A particle in a wavy disc with the harmonics 2, 5 and 6

A hard wall follows (1.25ρ cos t, ρ sin t), with ρ = 1 − 0.2 cos 2t + 0.05 cos 5t − 0.02 cos 6t. Bound the lowest eigenvalue λ of the continuum −∇² inside.

Bounds, including those on the sums u and v, are rounded outwards (lower ones down, upper ones up). Percentages come from the printed bounds.

The area is 1.2768125π, so Faber–Krahn gives λ ≥ 4.529. In polar coordinates, these two sums solve −∇²ψ = k²ψ exactly, for k = 2.09 and 2.23:

u = J₀(2.09r) − 0.04 J₁(2.09r) cos θ − 0.22 J₂(2.09r) cos 2θ − 0.13 J₃(2.09r) cos 3θ − 0.24 J₄(2.09r) cos 4θ + 2.6 J₅(2.09r) cos 5θ − 5.8 J₆(2.09r) cos 6θ
v = J₀(2.23r) + 0.09 J₁(2.23r) cos θ − 0.32 J₂(2.23r) cos 2θ + 0.06 J₃(2.23r) cos 3θ − 0.48 J₄(2.23r) cos 4θ + 2.2 J₅(2.23r) cos 5θ − 3.5 J₆(2.23r) cos 6θ

Along the part of the wall that symmetry doesn't repeat, with each term rounded to three decimals and left out if that gives zero:

t | r, θ | u on the wall | v on the wall
0° | 1.038, 0.0° | 0.128 − 0.022 − 0.086 − 0.020 − 0.011 + 0.027 − 0.011 = 0.005 | 0.048 + 0.048 − 0.133 + 0.011 − 0.027 + 0.030 − 0.010 = −0.033
15° | 1.037, 12.1° | 0.129 − 0.022 − 0.078 − 0.016 − 0.007 + 0.013 − 0.003 = 0.016 | 0.049 + 0.047 − 0.121 + 0.009 − 0.018 + 0.015 − 0.003 = −0.022
30° | 1.045, 24.8° | 0.119 − 0.020 − 0.056 − 0.006 + 0.002 − 0.015 + 0.010 = 0.034 | 0.039 + 0.044 − 0.087 + 0.003 + 0.004 − 0.018 + 0.009 = −0.006
45° | 1.092, 38.7° | 0.065 − 0.017 − 0.020 + 0.010 + 0.012 − 0.033 + 0.009 = 0.026 | −0.016 + 0.036 − 0.031 − 0.005 + 0.029 − 0.037 + 0.008 = −0.016
60° | 1.180, 54.2° | −0.032 − 0.012 + 0.031 + 0.026 + 0.014 + 0.001 − 0.019 = 0.009 | −0.112 + 0.024 + 0.047 − 0.014 + 0.034 + 0.001 − 0.016 = −0.036
75° | 1.244, 71.5° | −0.097 − 0.006 + 0.081 + 0.025 − 0.006 + 0.060 − 0.011 = 0.046 | −0.175 + 0.012 + 0.122 − 0.013 − 0.014 + 0.068 − 0.009 = −0.009
90° | 1.220, 90.0° | −0.073 + 0.100 − 0.019 + 0.027 = 0.035 | −0.151 + 0.151 − 0.047 + 0.024 = −0.023
105° | 1.146, 108.5° | 0.005 + 0.007 + 0.076 − 0.021 − 0.004 − 0.042 − 0.007 = 0.014 | −0.076 − 0.014 + 0.116 + 0.011 − 0.010 − 0.047 − 0.006 = −0.026
120° | 1.127, 125.8° | 0.026 + 0.012 + 0.029 − 0.024 + 0.012 − 0.001 − 0.014 = 0.040 | −0.055 − 0.026 + 0.045 + 0.013 + 0.029 − 0.001 − 0.012 = −0.007
135° | 1.172, 141.3° | −0.023 + 0.016 − 0.021 − 0.012 + 0.015 + 0.045 + 0.013 = 0.033 | −0.103 − 0.033 − 0.032 + 0.006 + 0.037 + 0.051 + 0.012 = −0.062
150° | 1.149, 155.2° | 0.002 + 0.019 − 0.061 + 0.007 + 0.002 + 0.024 + 0.017 = 0.010 | −0.078 − 0.039 − 0.094 − 0.004 + 0.006 + 0.027 + 0.014 = −0.168
165° | 1.005, 167.9° | 0.166 + 0.022 − 0.075 + 0.015 − 0.006 − 0.011 − 0.003 = 0.108 | 0.088 − 0.048 − 0.118 − 0.008 − 0.016 − 0.013 − 0.002 = −0.117
180° | 0.912, 180.0° | 0.278 + 0.023 − 0.073 + 0.015 − 0.007 − 0.015 − 0.005 = 0.216 | 0.204 − 0.052 − 0.115 − 0.008 − 0.017 − 0.017 − 0.005 = −0.010

A fine grid with a bound on the second derivative proves u ≥ 0.0043 and v ≤ −0.0049 on the whole wall. As v(0) = 1, a nodal domain of v lies inside, so λ ≤ 2.23² = 4.9729. If u were negative somewhere inside, that nodal domain would have the level 2.09², and so by Faber–Krahn an area of at least 1.323π. The area 1.2768125π is too small. So u is positive, and by Barta λ ≥ 2.09² = 4.3681, which falls short of the first bound. Linear programs for the coefficients, which must leave a margin for the gaps in the grid, give:

highest order | lower | upper | gap/upper | time
0 | 3.71 | 6.95 | 47% | 0.2 s
1 | 3.80 | 6.06 | 37% | 0.5 s
2 | 4.14 | 5.12 | 19% | 0.4 s
4 | 4.23 | 5.10 | 17% | 0.6 s
7 | 4.54 | 4.81 | 5.6% | 0.7 s
11 | 4.59 | 4.78 | 4.0% | 0.8 s
17 | 4.640 | 4.734 | 2.0% | 1.5 s

The best lower bound, 4.640, beats Faber–Krahn by 2.5%.